Vibrational levels v = 0 to 3 of ⁸⁶Sr²⁷Al

The ²Π state of ⁸⁶Sr²⁷Al, not rotating and with electron spin ignored, is modelled in cm⁻¹ on the whole line by

H = −1.387 d²/dx² + V, V = 3774y² + 440y³ − 260y⁴ − 310y⁵, y = 1 − e⁻ˣ < 1.

Here x = 1.3(r − 3.371) for a bond length r in Å, and the reduced mass 20.533 u gives the kinetic coefficient K = 1.387. V was fitted to CCSD(T)/def2-TZVPP energies from 3.01 to 4.03 Å (rms error 0.5 cm⁻¹ about its unrounded minimum) and made to keep a single well outside that range; the rounded numbers define H.

Enclose the eigenvalues E₀ < … < E₃. Could a single Morse curve have these 4 levels? All claims are about this model, not about experiment.

Bounds, including derived ones and any figure marked "at least", are rounded outwards (lower ones down, upper ones up). Unless stated otherwise, widths and differences come from the printed numbers.

A lower bound on E₃ from a trial function needs one on E₄ first. The Morse curve M = 3490(y + 0.015)² − 10 lies under V, since V − M ≈ 9.215 − 104.7y + 284y² + 440y³ − 260y⁴ − 310y⁵ is never negative for y ≤ 1 (Sturm's theorem). Its levels, 141.2365(v + ½) − 1.387(v + ½)² − 10, are lower bounds by the min–max principle: E₀ ≥ 60.2, E₁ ≥ 198.7, E₂ ≥ 334.4, E₃ ≥ 467.3 and E₄ ≥ 597.4.

As trial functions take φ_v = exp(−(51.72 − v)x − 52e⁻ˣ) L_v^(103.44 − 2v)(104e⁻ˣ), with L a Laguerre polynomial. They are the eigenfunctions of a Morse curve close to 3750.4(y + 0.00423)², and their mean energies ε and variances σ² are rational. Kato's inequalities, ε − σ²/(β − ε) ≤ E_v ≤ ε + σ²/(ε − α) for E_(v−1) ≤ α < ε < β ≤ E_(v+1), pass each level's best bound so far to its neighbour. Going down, the first step is 490.1464 − 23.090/(597.4 − 490.1464) for E₃. Going up from E₀ ≤ 71.989, the first step is 214.0022 + 8.247/142.0132 for E₁.

v | ε | σ² | lower | upper
0 | 71.9885 | 4.592 | 71.956 | 71.989
1 | 214.0022 | 8.247 | 213.943 | 214.061
2 | 353.3994 | 9.997 | 353.326 | 353.472
3 | 490.1464 | 23.090 | 489.931 | 490.316

Lehmann's method uses all functions at once: if (H − λ)(H − 597.4) is negative on a j-dimensional space, at least j levels lie between λ and 597.4, and as at most 4 lie below that, E_(4−j) > λ. Take exp(−(48.72 + k)x − 52e⁻ˣ) for k = 0, …, N − 1, which span φ₀ to φ₃ at N = 4. With Ritz values from above, the widths, in parts per million of the fundamental (142.0 cm⁻¹), are as follows. The first row is the table above, and the others are taken before rounding. Only the first row's time includes optimizing the exponents.

functions | E₀ | E₁ | E₂ | E₃ | time
one each | 230 | 830 | 1000 | 2700 | 400 ms
N = 4 | 4.9 | 63 | 250 | 1400 | 6 ms
N = 8 | <0.001 | 0.0014 | 0.040 | 0.65 | 20 ms
N = 12 | <0.001 | <0.001 | <0.001 | <0.001 | 10 ms

Combining the same 4 functions divides the width by 47 for E₀, and by 1.9 for E₃. For v = 1, ε is provably below E_v (by 0.0087), so the mean alone would have been a false upper bound. The best of these enclosures for ⁸⁶Sr²⁷Al, rounded outwards, are:

v | E_v | E_v − 2E_(v−1) + E_(v−2)
0 | [71.96148, 71.96149] | –
1 | [214.01093, 214.01094] | –
2 | [353.38673, 353.38674] | [−2.67367, −2.67363]
3 | [490.07023, 490.07024] | [−2.69232, −2.69228]

A Morse spectrum has equal second differences, so these levels are not one. Extrapolating it from the lowest three gives 3E₂ − 3E₁ + E₀ for v = 3. That lies in [490.08885, 490.08892], and is too high by at least 0.018 cm⁻¹.

Gaps and ratios use the printed bounds unless stated. Intermediate decimals and uncertified values are each rounded from full precision.